Barta's bound for the XXZ model on an 11-site fragment of the body-centred cubic lattice

For 11 spins 1/2, H = Σ (SᵢˣSⱼˣ + SᵢʸSⱼʸ + 0.5 SᵢᶻSⱼᶻ) over 16 bonds: 1–3, 1–4, 2–5, 2–7, 3–5, 3–6, 3–7, 3–8, 4–6, 4–8, 5–10, 6–10, 7–10, 8–10, 8–11, 9–11. Bound the lowest energy E with total Sᶻ = 1/2, and the step from E to the lowest energy with Sᶻ = 3/2.

Bounds are rounded outwards (lower ones down, upper ones up) unless marked “about”, and the stars' minima are rounded down. Errors and the step's range come from the printed bounds.

Rotating the sublattice {2,3,4,10,11} by π about z (Marshall) makes every exchange element −1/2, so E ≥ min Hψ/ψ for any ψ > 0 on the 462 configurations with 5 spins down. If a counts antiparallel bonds, ψ = 1 has Hψ/ψ = 2 − 0.75a. As a is at most 16 and averages 16×2×5×6/(11×10) = 96/11, −10 ≤ E ≤ −4.545.

Take ψ = tᵃ with t = 1.21. Exchanging an antiparallel bond's spins adds −½t^(the change in a) to the diagonal energy. The worst configuration at each a:
a | configurations | down spins of the worst | Hψ/ψ
16 | 1 | {2,3,4,10,11} | −2 − ½(t⁻¹ + 3t⁻³ + 2t⁻⁴ + 5t⁻⁵ + 4t⁻⁶ + t⁻⁷) ≥ −5.460
15 | 2 | {2,3,4,9,10} | −1.75 − ½(t + 4t⁻³ + 2t⁻⁴ + 5t⁻⁵ + 3t⁻⁶) ≥ −5.393
14 | 1 | {5…9} | −1.5 − ½(t⁻¹ + t⁻² + 3t⁻³ + 4t⁻⁴ + 4t⁻⁵ + t⁻⁶) ≥ −4.965
13 | 9 | {1,5,6,7,11} | −1.25 − ½(t² + 2t⁻¹ + t⁻² + 6t⁻³ + 3t⁻⁴) ≥ −5.544
12 | 20 | {3,4,5,7,11} | −1 − ½(2t + 1 + 5t⁻¹ + 2t⁻² + 2t⁻³) ≥ −6.024
11 | 29 | {1,2,6,10,11} | −0.75 − ½(t² + t + 3 + 6t⁻¹) ≥ −6.067
10 | 67 | {3,5,6,7,11} | −0.5 − ½(2t³ + t² + 1 + 6t⁻¹) ≥ −5.983
9 | 115 | {1,3,5,7,11} | −0.25 − ½(t⁴ + 2t³ + 2t + 1 + 3t⁻¹) ≥ −6.044
8 | 110 | {1,3,5,8,11} | −½(2t⁴ + t² + 5t) ≥ −5.901
7 | 73 | {1,2,4,8,11} | 0.25 − ½(2t⁴ + 2t³ + 3t) ≥ −5.481
6 | 26 | {4,6,8,10,11} | 0.5 − ½(t⁵ + t⁴ + 3t³ + t) ≥ −5.132
5 | 8 | {1,2,3,5,7} | 0.75 − ½(t⁵ + t⁴ + 3t³) ≥ −4.277
4 | 1 | {1,4,8,9,11} | 1 − ½(2t⁴ + 2t³) ≥ −2.916
So E ≥ −6.067. Raising t worsens the row a = 9, and lowering it a = 11. Numerically, those values of a hold 21% and 14% of the true state's weight.

For comparison, a star of d bonds with Sᶻ = m has its lowest level at −Δ/4 − ½√((d+1)²/4 + (Δ² − 1)m²) if |m| ≤ (d − 1)/2, where Δ = 0.5 is the zz coupling. Its polarized states, at Δd/4, lie higher. H is the sum of the stars of 2, 3, 4 and 5 bonds around {2,3,4,10,11}, with the minima −0.125 − ½√(1.5² − 0.75×0.5²), −0.125 − 4/4, −0.125 − ½√(2.5² − 0.75×0.5²) and −0.125 − 6/4, so E ≥ −2×0.844 − 1.125 − 1.357 − 1.625 = −5.795.

The eigenvector certifies −5.32142 ≤ E ≤ −5.32141. Barta's and Rayleigh's bounds, each optimized, with parameters counted after symmetry and errors relative to that upper end:
  tᵃ (1 parameter): −6.066 (14%) and −5.095 (4.3%)
  a factor per bond and site (22 parameters, 0.1 s): −5.636 (5.9%) and −5.272 (0.93%)
  + pairs at distance 2 (38 parameters, 0.3 s): −5.485 (3.1%) and −5.3126 (0.17%)
  + all pairs (45 parameters, 0.3 s): −5.463 (2.7%) and −5.3149 (0.12%)
Rayleigh's best t is about 1.230, and at its unrounded value Barta's bound is about −6.2.

With 4 spins down, such functions give [−4.898, −4.741]. So by them alone the step lies between −4.898 + 5.3149 = 0.4169 and −4.741 + 5.463 = 0.722. That sector's eigenvector certifies [−4.74699, −4.74698], and the two eigenvectors narrow the difference to [0.57442, 0.57444].